Building the Kantorovich potential of three electrons on 10 sites of a face-centred cubic lattice

A finite lattice model has three electrons, at most one per site. With coordinates in units of 1/√2, the sites are A (0,2,0), B (1,0,1), C (2,1,1), D (1,2,1), E (2,0,2), F (1,1,2), G (0,2,2), H (2,2,2), J (2,1,3), K (1,2,3). The softened Coulomb pair energy 120/√(r² + 1) is rounded to w = 85, 69, 60, 54, 49, 45, 42 at squared distances r² = 1, 2, 3, 4, 5, 6, 7. The mean occupations are ρ = A 0.1, B 0.1, C 0.1, D 0.2, E 0.1, F 0.25, G 0.95, H 0.2, J 0.2, K 0.8. A plan is a mixture of configurations (lists of occupied sites) with these means, and V is the least mean repulsion of any plan. No quantum state with these occupations has less.

The pair energies are
   B  C  D  E  F  G  H  J  K
A 60 60 85 45 60 69 54 42 49
B    85 69 85 85 60 60 60 54
C       85 85 85 60 85 69 60
D          60 85 85 85 60 69
E             85 54 69 85 60
F                85 85 85 85
G                   69 60 85
H                      85 85
J                         85

Given any potential u on the sites, call a configuration's repulsion minus its sum of u its net energy. If c is the lowest of the 120 net energies, averaging gives V ≥ c + Σ u_i ρ_i. Start from the Hartree potential Σ_{j≠i} w_ij ρ_j, rounded: u = A 172, B 182, C 197, D 216, E 185, F 231, G 156, H 216, J 201, K 172. The lowest is AFH, with c = 199 − 172 − 231 − 216 = −420, so V ≥ −420 + 543.75 = 123.75.

If every lowest configuration has at most k electrons in a set S, but ρ(S) > k, raising u on S by δ gains δ(ρ(S) − k), until a fuller configuration ties. Each step scans many sets for an S with a large gain. It lists the configurations that are lowest, then one that ties with them soonest and its present net energy.
1. S = GK has ρ = 1.75 but gets none from AFH. DEK has 1 there, at 189 − 216 − 185 − 172 = −384, so δ = 36. Now u = (172, 182, 197, 216, 185, 231, 192, 216, 201, 208), c = −420, V ≥ 186.75.
2. S = GK has ρ = 1.75 but gets at most 1 from AFH, DEK. CGK has 2 there, at 205 − 197 − 192 − 208 = −392, so δ = 28. Now u = (172, 182, 197, 216, 185, 231, 220, 216, 201, 236), c = −448, V ≥ 207.75.
3. S = BFGHJ has ρ = 1.7 but gets at most 1 from CGK, DEK. BGK has 2 there, at 199 − 182 − 220 − 236 = −439, so δ = 9. Now u = (172, 191, 197, 216, 185, 240, 229, 225, 210, 236), c = −457, V ≥ 214.05.
4. S = ADEGHJK has ρ = 2.55 but gets 2 from BGK, CGK. EGK has 3 there, at 199 − 185 − 229 − 236 = −451, so δ = 6. Now u = (178, 191, 197, 222, 191, 240, 235, 231, 216, 242), c = −469, V ≥ 217.35.
5. S = FGJK has ρ = 2.2 but gets 2 from BGK, CGK, EGK, GHK. GJK has 3 there, at 230 − 235 − 216 − 242 = −463, so δ = 6. Now u = (178, 191, 197, 222, 191, 246, 241, 231, 222, 248), c = −481, V ≥ 218.55.
6. S = AG has ρ = 1.05 but gets 1 from BGK, CGK, EGK, GHK, GJK. AGJ has 2 there, at 171 − 178 − 241 − 222 = −470, so δ = 11. Now u = (189, 191, 197, 222, 191, 246, 252, 231, 222, 248), c = −492, V ≥ 219.1.
7. S = DF has ρ = 0.45 but gets none from AGJ, BGK, CGK, EGK, GHK, GJK. DGJ has 1 there, at 205 − 222 − 252 − 222 = −491, so δ = 1. Now u = (189, 191, 197, 223, 191, 247, 252, 231, 222, 248), c = −492, V ≥ 219.55.
8. S = ADGK has ρ = 2.05 but gets 2 from AGJ, BGK, CGK, DGJ, EGK, FGK, GHK, GJK. AGK has 3 there, at 203 − 189 − 252 − 248 = −486, so δ = 6. Now u = (195, 191, 197, 229, 191, 247, 258, 231, 222, 254), c = −504, V ≥ 219.85.
9. S = ABCDEFH has ρ = 1.05 but gets at most 1 from AGJ, AGK, BGK, CGK, DGJ, EGK, FGK, GHK, GJK. AFK has 2 there, at 194 − 195 − 247 − 254 = −502, so δ = 2. Now u = (197, 193, 199, 231, 193, 249, 258, 233, 222, 254), c = −506, V ≥ 219.95.

The lowest configurations can now be mixed into ρ, and such a plan attains the bound:
probability | configuration | repulsion | sum of u
0.2 | DGJ | 85 + 60 + 60 = 205 | 711
0.2 | FGK | 85 + 85 + 85 = 255 | 761
0.2 | GHK | 69 + 85 + 85 = 239 | 745
0.1 | BGK | 60 + 54 + 85 = 199 | 705
0.1 | CGK | 60 + 60 + 85 = 205 | 711
0.1 | EGK | 54 + 60 + 85 = 199 | 705
0.05 | AFK | 60 + 49 + 85 = 194 | 700
0.05 | AGK | 69 + 49 + 85 = 203 | 709
Hence V = 0.2·205 + 0.2·255 + 0.2·239 + 0.1·199 + 0.1·205 + 0.1·199 + 0.05·194 + 0.05·203 = 219.95, which is 52.15 below the mean field, Σ_{i<j} w_ij ρ_i ρ_j ≈ 272.1. Relative to that 52.15, the gap was 184% initially, 23% after step 2, 2.7% after step 5, 0.77% after step 7 and 0.19% after step 8.

An error in the potential leaves the bound valid, at this price:
change | a lowest configuration | change in c | change in Σ u_i ρ_i | loss
u_G + 5 | AGJ | −5 | 4.75 | 0.25
u_G − 5 | AFK | 0 | −4.75 | 4.75
u_F + 5 | AFK | −5 | 1.25 | 3.75
u_F − 5 | AGJ | 0 | −1.25 | 1.25
u_H + 5 | GHK | −5 | 1 | 4
u_H − 5 | AFK | 0 | −1 | 1
u_A + 5 | AFK | −5 | 0.5 | 4.5
u_A − 5 | BGK | 0 | −0.5 | 0.5